Bounds on the strength of the ¹A₁ → ¹B₁ line of NO⁺

NO⁺ has a bond of 1.06 Å, with z pointing from N to O. Ĥ is the Coulomb Hamiltonian of 10 electrons (4 more are frozen) in 8 orbitals: 3σ² 4σ² 1π⁴ 5σ² of Hartree–Fock (RHF) in cc-pVTZ, and the 3 virtual combinations closest to the STO-3G space. Its rounded integrals define a finite-basis problem, not the continuum one. Energies are in mEh, with totals counted from E(RHF) = −128.966 Eh. The Fock levels are 3σ −2157 (58% on O), 4σ −1349 (74% on O), 1π −1152 (63% on O), 5σ −1140 (77% on N), 2π −232 (63% on N) and 6σ 595 (56% on N). Percentages are uncertified weights of orbitals on atoms and, below, of vectors in excitations i → a of the RHF determinant (only the largest are listed). The active orbitals are then relaxed to minimize the mean energy of the two states below (CASSCF), and keep their names.

ψ₀ is the lowest of 328 ¹A₁ states and ψ₁ the lowest of 288 ¹B₁ states (in C₂v), ω above it. In the full point group, either may be one component of a degenerate level. Bound T = |⟨ψ₁|Σx|ψ₀⟩|, with the sum over electrons, in bohr, and this component's oscillator strength f = ⅔ωT² (ω in Eh), given sharp floors under the next level of each symmetry. The trial pairs φ₀, φ₁ start from the determinant with RHF's occupations and its best combination of single excitations (rank 0/1), and are improved by the Ritz method in their Krylov spaces. Bounds are rounded outwards. Widths are taken from the printed bounds; other table entries, intermediate steps and diagnostics use unrounded values.

As an exception, the bounds on f come from the printed ones on T and ω. The sines s₀ and s₁ and the margin e are rounded up, and the percentage after “at least” down.

ψ₁ is 88% 5σ → 2π. The second levels, rounded down and proved by untimed Cholesky factorizations, are β = 305 for ¹A₁ (94% 1π → 2π) and 427 for ¹B₁ (70% 4σ → 2π). Filling the highest eigenvalues of x in these orbitals, 0.73, 0.62, 0, 0 and 0, with 10 electrons gives ‖Σx‖ ≤ 2.8.

A trial state with mean energy E and spread σ is within an angle tan θ ≤ σ/(β − E) of its target; call the resulting sines s₀ and s₁. Let t = |⟨φ₁|Σx|φ₀⟩|, and let Δ_j = √(‖Σx φ_j‖² − t²) be the size of whatever else the operator makes of φ_j. Splitting each ψ along and across its φ, Cauchy–Schwarz puts T within e = s₁Δ₀ + s₀Δ₁ + s₀s₁‖Σx‖ of t cos θ₀ cos θ₁.

At Krylov 8, tan θ₀ ≤ 10.55/(305 + 166.01) and tan θ₁ ≤ 20.18/(427 − 220.84), so s₀ = 0.0224 and s₁ = 0.0974. There t = 0.2570, Δ₀ = 0.813 (89% 4σ → 2π) and Δ₁ = 0.680 (43% 4σ 5σ → 2π² and 26% 5σ² → 2π²). So e = 0.0974×0.813 + 0.0224×0.680 + 0.0224×0.0974×2.8 ≈ 0.101, and T lies between 0.9950×0.2570 − e and 0.2570 + e, in [0.15, 0.36]. Temple's corrections σ²/(β − E) are 0.236 and 1.97, which put ω in [384.8, 387.1] about E₁ − E₀ = 386.84.
trial pair | dimensions | ms | t | Δ₀ | Δ₁ | s₀ | s₁ | T | ω | f
rank 0/1 | 1/4 | 0.2 | 0.2783 | 0.863 | 0.773 | 0.911 | 0.999 | [0, 4.4] | [−9954, 1829] | ≤ 24
Krylov 2 | 2/2 | 0.2 | 0.2645 | 0.842 | 0.722 | 0.550 | 0.873 | [0, 2.8] | [−129, 587] | ≤ 3.1
Krylov 4 | 4/4 | 0.4 | 0.2532 | 0.823 | 0.696 | 0.184 | 0.470 | [0, 1.1] | [334, 408] | [0, 0.33]
Krylov 6 | 6/6 | 0.5 | 0.2527 | 0.815 | 0.687 | 0.0586 | 0.234 | [0, 0.53] | [376, 390] | [0, 0.074]
Krylov 8 | 8/8 | 0.7 | 0.2570 | 0.813 | 0.680 | 0.0224 | 0.0974 | [0.15, 0.36] | [384.8, 387.1] | [0.005, 0.034]
Krylov 12 | 12/12 | 1 | 0.2726 | 0.809 | 0.679 | 0.00241 | 0.0352 | [0.242, 0.303] | [386.29, 386.56] | [0.0150, 0.0237]
Krylov 16 | 16/16 | 1 | 0.2788 | 0.807 | 0.681 | 0.000512 | 0.00895 | [0.271, 0.287] | [386.500, 386.517] | [0.0189, 0.0213]
Krylov 24 | 24/24 | 2 | 0.2798 | 0.807 | 0.682 | 2.71×10⁻⁶ | 7.14×10⁻⁵ | [0.27977, 0.27990] | [386.514, 386.515] | [0.020168, 0.020188]

At Krylov 24, 97% of e comes from the upper state's angle alone; the upper state is 207 below its β, and the lower one 471. T's interval, of first order in the errors, is 0.046% of its middle wide, while ω's, of second order, is 0.00026%. This space has no diffuse or outer correlating orbitals, so the real line can lie far from the model's. The starting pair gives f = 0.0199, at least 1.3% too low.

Varying N–O, with new orbitals, Krylov 24 gives (omitting any geometry where the exact T or ω is too small, or ψ₁ is far from the starting φ₁):
N–O | upper state | s₀ | s₁ | T | ω
0.90 Å | 88% 5σ → 2π | 5.88×10⁻⁷ | 0.000132 | [0.40650, 0.40671] | [499.489, 499.490]
1.06 Å | 88% 5σ → 2π | 2.71×10⁻⁶ | 7.14×10⁻⁵ | [0.27977, 0.27990] | [386.514, 386.515]
1.20 Å | 87% 5σ → 2π | 1.01×10⁻⁵ | 0.000117 | [0.19422, 0.19444] | [313.685, 313.686]
1.40 Å | 81% 5σ → 2π | 0.000215 | 0.000685 | [0.0859, 0.0875] | [238.370, 238.371]

So T falls at each step from 0.90 Å to 1.40 Å. The energy ω falls at each step from 0.90 Å to 1.40 Å.